Bose–Hubbard model on the two-leg ladder at fixed chemical potential: moment bootstrap

Each site of the infinite two-leg ladder holds any number of bosons, n = b†b. A site has 2 leg bonds and 1 rung bond.
H = −Σ_leg (b_i†b_j + h.c.) − ¼ Σ_rung (b_i†b_j + h.c.) + ¾ Σ n_i(n_i − 1) − (3/2) Σ n_i.
Bound e, the lowest energy per site over all particle numbers.

Bounds and proved ranges are rounded outwards (lower ends down, upper ends up). Gaps come from the rounded bounds.

For a first lower bound, dropping (b_i − b_j)†(b_i − b_j) ≥ 0 from every bond leaves ¾n(n − 1) − (15/4)n on each site. For n = 0, 1, 2, … this convex function starts 0, −15/4, −6, −27/4, −6, −15/4, so e ≥ −27/4.

Trial states give the upper bounds −5.371 from a mean-field product with ⟨n⟩ = 2.73 and |⟨b⟩| = 1.59; −5.448 from a product of clusters of 4 sites; −5.432, −5.491, −5.499 and −5.500 from matrix-product states of bond dimension 2, 4, 8 and 12.

The bootstrap works with the moments of a large periodic lattice's ground state, which stays a ground state when averaged over the space group, complex conjugation and the global phase. Let 1 be a neighbour of site 0 across a leg bond and 2 be a neighbour across a rung bond, and average over the choices. Then
e = −(3/2)⟨n⟩ + ¾⟨b†²b²⟩ − 2⟨b₀†b₁⟩ − ¼⟨b₀†b₂⟩.
Minimizing this under constraints that the ground state obeys gives a lower bound. For any operators O, the matrix ⟨O†O′⟩ is positive (positivity), and ⟨[H, O]⟩ = 0 (stationarity). As no O can lower the energy, the matrix G(O, O′) = ½⟨O†[H, O′] + O′†[H, O]⟩ is positive too (stability). For example,
G(b, b) = (3/2)⟨n⟩ − (3/2)⟨b†²b²⟩ + 2⟨b₀†b₁⟩ + ¼⟨b₀†b₂⟩
G(b†, b†) = −3/2 + (3/2)⟨n⟩ + (3/2)⟨b†²b²⟩ − 2⟨b₀†b₁⟩ − ¼⟨b₀†b₂⟩
G(n, n) = 2⟨b₀†b₁⟩ + ¼⟨b₀†b₂⟩
G(b², b²) = (3/2)⟨b†²b²⟩ − 3⟨b†³b³⟩ + 4⟨b₀†²b₀b₁⟩ + ½⟨b₀†²b₀b₂⟩
G(b†b², b†b²) = −3⟨b†³b³⟩ − (3/2)⟨b†⁴b⁴⟩ + 4⟨b₀†²b₀b₁⟩ + ½⟨b₀†²b₀b₂⟩ + 2⟨b₀†³b₀²b₁⟩ + ¼⟨b₀†³b₀²b₂⟩
G(b†², b†²) = −3 + 12⟨n⟩ + (33/2)⟨b†²b²⟩ + 3⟨b†³b³⟩ − 8⟨b₀†b₁⟩ − ⟨b₀†b₂⟩ − 4⟨b₀†²b₀b₁⟩ − ½⟨b₀†²b₀b₂⟩
G(b, b†b²) = −(3/2)⟨b†³b³⟩ + 2⟨b₀†²b₀b₁⟩ + ¼⟨b₀†²b₀b₂⟩

The first rung is positivity for the operators 1, b₀², b₀³, and b, b† and n on site 0 and its 3 neighbours. Later rungs add stationarity and stability, which grow with the moments in use, and these groups of operators with their adjoints (not counting any that the first rung has):
hops (6 operators): b_i†b_j, n_j on bonds at site 0
far (48 operators): b within seven steps
two-step (14 operators): b_i†b_k for two-step paths that contain site 0
cubics (32 operators): b_i, n_i b_i, n_i b_j, b_i†b_j² on the hops' bonds
pairs (13 operators): b_i², b_i b_j there
quartics (19 operators): b_i†²b_i², b_i†²b_i b_j, n_i n_j there
integers: ⟨O†(n₀ − m)(n₀ − m − 1)O′⟩ is positive, for m = 0…3 and O of degree 2 or less
Each dual certificate is checked in interval arithmetic. Its residual is controlled by a priori bounds ⟨b†ᵏbᵏ⟩ ≤ 3.5, 8.8, 20, 41, … for k = 1, 2, …, which follow from G(bᵏ, bᵏ) ≥ 0.

Each row keeps the earlier constraints. Where there was a choice, the first column shows the gap that each candidate would leave, and the best was taken. Gaps to −5.500 are relative to the size of the best trial state's hopping energy, which is 5.85.
gap if added | added | moments | largest matrix | e ≥ | gap | seconds (other candidates excluded)
– | first rung | 11 | 5 | −6.751 | 21% | 0.01
– | stationarity and stability | 17 | 5 | −6.751 | 21% | 0.02
hops 4.0%, far 21%, two-step 11%, cubics 7.6%, pairs 21%, quartics 17%, integers 21% | hops | 67 | 11 | −5.736 | 4.0% | 0.03
far 4.0%, two-step 2.7%, cubics 3.0%, pairs 3.4%, quartics 2.9%, integers 4.0% | two-step | 127 | 25 | −5.656 | 2.7% | 0.05
far 2.5%, cubics 2.2%, pairs 2.1%, quartics 1.8%, integers 2.7% | quartics | 262 | 44 | −5.603 | 1.8% | 0.1
far 1.6%, cubics 1.6%, pairs 1.7%, integers 1.8% | far | 306 | 44 | −5.592 | 1.6% | 0.2
cubics 0.82%, pairs 1.6%, integers 1.6% | cubics | 887 | 44 | −5.548 | 0.82% | 2
pairs 0.82%, integers 0.82% | integers | 895 | 44 | −5.548 | 0.82% | 2
– | pairs | 895 | 44 | −5.548 | 0.82% | 2
The last rung has 133 stationarity equations. Its gap is 2.1% without stability, 1.6% without far, 1.6% without cubics, 1.5% without quartics, 1.2% without two-step, 1.1% without hops, 0.85% without stationarity and still 0.82% without integers or without pairs.

Some optimal moments of the first and last rungs follow. They are uncertified, and quantities at an optimum use their unrounded values. Extremizing a moment on the last rung, with the energy held below the best trial state's, proves a range for it. A dash marks a first-rung moment that isn't in e.
moment | first rung | last rung | proved range
⟨n⟩ | 3.00 | 2.79 | 2.72 to 2.87
⟨b†²b²⟩ | 6.00 | 6.13 | 5.80 to 6.49
⟨b₀†b₁⟩ | 3.00 | 2.66 | 2.57 to 2.72
⟨b₀†b₂⟩ | 3.00 | 2.57 | 2.29 to 2.67
⟨n₀n₁⟩ | – | 7.50 | 7.10 to 7.89
⟨b†³b³⟩ | – | 10.29 | 9.38 to 11.21
At the last optimum, G(b, b†b²)² ≤ G(b, b) G(b†b², b†b²) reads 0.872² ≤ 0.947 × 6.35. The density is strictly between 2 and 3, which excludes a Mott insulator of integer filling. In all, −5.548 ≤ e ≤ −5.500. Fitted to the last rung's moments, the operator A ≈ b₀ + 0.22n₀b₀ − 0.68 Σ_leg b_j − 0.16 Σ_rung b_j + 0.046n₀ Σ_leg b_j + 0.0062n₀ Σ_rung b_j − 0.05 Σ_leg n_j b_j − 0.018 Σ_rung n_j b_j has ⟨A†A⟩ = 0.0028 before rounding, against 2.8 for its first term alone, so its square is a nearly tight constraint.

With stationarity, stability, hops, two-step and quartics added, at other chemical potentials:
coefficient of Σ n | e ≥ | trial state's e | ⟨n⟩
−3/4 | −3.690 | −3.610 | 1.99 to 2.44
−9/8 | −4.598 | −4.509 | 2.25 to 2.70
−15/8 | −6.704 | −6.607 | 2.77 to 3.22
−9/4 | −7.91 | −7.79 | 3.03 to 3.48